Frustrating spins 1/2 on a 9-site fragment of the face-centred cubic lattice

All 9 sites have spin s = 1/2. H = Σ J Sᵢ·Sⱼ over 17 bonds:
J = 1 on 1–2, 1–4, 2–3, 2–5, 3–6, 4–5, 4–8, 6–7, 6–8, 6–9
J = −1 on 1–5, 2–4, 2–6, 3–7, 4–6, 8–9
J = x on 7–9
As x rises from 0, bound the first point x* at which the ground state's total spin changes.

Bounds are rounded outwards (lower ones down, upper ones up), and the intercepts and slopes of the states' lines are rounded up. Percentages come from the printed bounds.

Write H = A + xB. For x ≤ 0, Lieb–Mattis applies to the sublattices {1,3,5,7,8,9} and {2,4,6}, of spins 6×1/2 = 3 and 3×1/2 = 3/2, so S = 3/2. Let E be the lowest energy with S = 3/2, and F that of the other 4 sectors. Certified diagonalization (<0.1 s) gives, at x = 0:
S | multiplets | energy ≥ | slope ⟨B⟩ ≤
1/2 | 42 | −4.531 | −0.480
3/2 | 48 | −5.186 | 0.250
5/2 | 27 | −3.723 | 0.250
7/2 | 8 | −1.582 | 0.251
9/2 | 1 | 0.999 | 0.251

Split B into solvable pieces:
  S₇·S₉ ≥ −(1/2)×(1/2 + 1) = −0.75
So B ≥ −0.75. By Weyl, F ≥ −4.531 − 0.75x while E's state at x = 0 gives E ≤ −5.185 + 0.25x, so x* ≥ 0.654/1 ≥ 0.654.

E and F are concave, so they lie above their chords and below their states' lines ⟨A⟩ + x⟨B⟩. The spin holds while one of E's lines is under F's chords, and has changed once one of F's lines is under E's chords. A coarse scan first finds the spin changed at x = 1, so start there.
x = 1: E ≥ −4.936 with line −5.185 + 0.25x, and F ≥ −5.131 (S = 1/2) with line −4.459 − 0.67x.
  −5.185 + 0.25x minus F's chord is −0.654 at 0 and 0.196 at 1, so x* ≥ 1×0.654/0.85 ≥ 0.769.
  −4.459 − 0.67x minus E's chord is 0.727 at 0 and −0.193 at 1, so x* ≤ 1×0.727/0.92 ≤ 0.791.
x = 0.78: E ≥ −4.9904 with line −5.1851 + 0.2498x, and F ≥ −4.9846 (S = 1/2) with line −4.4776 − 0.6499x.
  [0, 0.78] is safe: at worst, at 0.78, −4.990 < −4.985.
  −5.1851 + 0.2498x minus F's chord is −0.005656 at 0.78 and 0.1957 at 1, so x* ≥ 0.78 + 0.22×0.005656/0.201356 ≥ 0.7861.
  −4.4776 − 0.6499x minus E's chord is 0.005878 at 0.78 and −0.1915 at 1, so x* ≤ 0.78 + 0.22×0.005878/0.197378 ≤ 0.7866.

So 0.7861 ≤ x* ≤ 0.7866. The width is 0.064% of the lower end, and Weyl's bound reached 83% of that end. To first order in x, S = 1/2 would cross at (−4.531 + 5.186)/(0.25 + 0.48) ≈ 0.897. Classical spins start to cant near 0.824. Further diagonalization finds a ground state with S = 1/2 at x = 0.789, 1, 1.5, 2, 3, 5 and 10.